A moment hierarchy for spins 1 on a 12-site fragment of the body-centred cubic lattice

All 12 sites have spin s = 1. H = Σ J Sᵢ·Sⱼ over 18 bonds:
J = 1 on 1–4, 2–3, 2–4, 2–5, 3–6, 3–7, 4–7, 5–6, 5–7, 6–8, 6–9, 6–10, 7–8, 7–10, 8–11, 9–11, 9–12, 10–11
It has 531,441 states and 8 site symmetries. Enclose its ground-state energy E₀.

Bounds are rounded outwards (lower ones down, upper ones up). Gaps and percentages come from the printed bounds.

Luttinger–Tisza. As a matrix, J + diag(μ) ⪰ 0 for μ = 1 on {1,12}, 3 on {2,3,4,5,8,9,10,11} and 5 on {6,7}. Then H + ½Σ μSᵢ² is a sum of squares, and E₀ ≥ −½Σ μ s(s+1) = −½(2×1×2 + 8×3×2 + 2×5×2) ≥ −36.000. With s² instead, unentangled states have ⟨H⟩ ≥ −18.000.

Or split H into solvable pieces and their symmetry images, and add up the minima. S(A) sums the spins on the sites A:
  S(3,5)·S(2,6,7) ≥ −2×(3 + 1) = −8; likewise S(8,10)·S(6,7,11)
  S₄·S(1,2,7) ≥ −1×(3 + 1) = −4; likewise S₉·S(6,11,12)
So E₀ ≥ −2×8 − 2×4 = −24. Luttinger–Tisza's optimum would make S(3,5)·S(2,6,7) ≈ −12.0, below its minimum.

From above, couple spins of sizes a and b to c (a ⊗ b → c), step by step. In a coupled state Sᵢ acts as gᵢS(A) (projection theorem), with g = 1 at first. Joining A to B adds the energy K times the product S(A)·S(B), where K = Σ J gᵢgⱼ over the bonds between them:
  Align S(1,2,7,12) to 4: g = 1/4.
  Align S(3,5) to 2: g = 1/2.
  Align S(8,9,10) to 3: g = 1/3.
  S(1,2,7,12) with S₄, 4 ⊗ 1 → 3: product (12 − 20 − 2)/2 = −5, K = 3×1×(1/4) = 0.75, energy −3.75; g scales by (20 − 5)/12 = 5/4 and −1/4.
  S(1,2,4,7,12) with S₆, 3 ⊗ 1 → 4: product (20 − 12 − 2)/2 = 3, K = 0, energy 0; g scales by (12 + 3)/20 = 3/4 and 1/4.
  S(8,9,10) with S₁₁, 3 ⊗ 1 → 2: product (6 − 12 − 2)/2 = −4, K = 3×1×(1/3) = 1, energy −4; g scales by (12 − 4)/6 = 4/3 and −1/3.
  S(3,5) with S(8,9,10,11), 2 ⊗ 2 → 4: product (20 − 6 − 6)/2 = 4, K = 0, energy 0; g scales by 1/2 and 1/2.
  S(1,2,4,6,7,12) with S(3,5,8,9,10,11), 4 ⊗ 4 → 0: product (0 − 20 − 20)/2 = −20, K = 4×1×(15/64)×(1/4) + 2×1×(1/4)×(1/4) + 3×1×(2/9)×(1/4) + 3×1×(2/9)×(15/64) = 131/192, energy −655/48.
So E₀ ≤ −3.75 − 4 − 655/48 = −1027/48, with S = 0.

Matrix-product states of spin 0 keeping 10, 30 and 64 multiplets (0.7 s) certify E₀ ≤ −22.432, −22.4386 and −22.4386. From below, minimize ⟨H⟩ over moments that obey ⟨O†O⟩ ≥ 0 for O in a growing span of operators, and two commutator conditions that any ground state meets. Quadratics are Sᵢ·Sⱼ, Sᵢ×Sⱼ and the symmetric traceless tensors SᵢᵃSⱼᵇ (also with i = j). Gaps are relative to the best trial energy, −22.4386:
  the identity and the 12 spins, which is Luttinger–Tisza with the best μ (26 moments, <0.1 s): E₀ ≥ −36.000, gap 60%
  + quadratics on the 18 bonds (194 moments, <0.1 s): E₀ ≥ −22.945, gap 2.3%
  + quadratics on 41 pairs within distance 2 (486 moments, 0.2 s): E₀ ≥ −22.559, gap 0.54%
  + quadratics on all 66 pairs (654 moments, 0.4 s): E₀ ≥ −22.517, gap 0.35%
  + ⟨[H, Sᵢ·Sⱼ×Sₖ]⟩ = 0 (654 moments, 0.4 s): E₀ ≥ −22.505, gap 0.30%
  + ⟨[O†, [H, O]]⟩ ≥ 0 (654 moments, 1 s): E₀ ≥ −22.490, gap 0.23%
  + Sᵢ(Sⱼ·Sₖ) and Sᵢ·Sⱼ×Sₖ on connected sites (2307 moments, 6 s): E₀ ≥ −22.4436, gap 0.022%
So −1.87030 ≤ E₀/12 ≤ −1.86988. Entanglement gains at least −18 + 22.4386 = 4.4386, and the enclosure's width, 0.005, is 0.11% of that.

The quadratics gain 13.483 in reaching −22.517. That bound falls to −23.425 (7% of the gain lost) without Sᵢ·Sⱼ, falls to −27.171 (35% of the gain lost) without Sᵢ×Sⱼ and barely changes without the tensors.

Uncertified mean ⟨Sᵢ·Sⱼ⟩ in the last relaxation (trial state in brackets), for 28 of the 66 pairs:
  distance 1: −1.588 (−1.586) on 2 pairs like 1–4, −1.335 (−1.334) on 4 pairs like 2–3, −1.171 (−1.173) on 2 pairs like 2–4, −1.173 (−1.172) on 4 pairs like 3–6, −1.200 (−1.200) on 4 pairs like 3–7, −1.045 (−1.047) on 2 pairs like 4–7
  distance 2: 0.931 (0.932) on 2 pairs like 1–2
  distance 3: −1.010 (−1.012) on 4 pairs like 1–3
  distance 4: 0.826 (0.827) on 2 pairs like 1–6
  distance 5: −0.731 (−0.731) on 2 pairs like 1–9
The pieces' gap of 7.0% arises as the trial state's unrounded correlations give S(3,5)·S(2,6,7) ≈ −7.41 against −8 and S₄·S(1,2,7) ≈ −3.81 against −4.

With ⟨H⟩ at most the trial energy, quadratics and commutators certify that in any ground state ⟨Sᵢ·Sⱼ⟩, averaged over the 2 pairs like 4–7, is in [−1.086, −0.987], out of [−2, 1]. Likewise S(S+1) ≤ 0.5, so the total spin is 0. As no loop is frustrated, Lieb–Mattis agrees.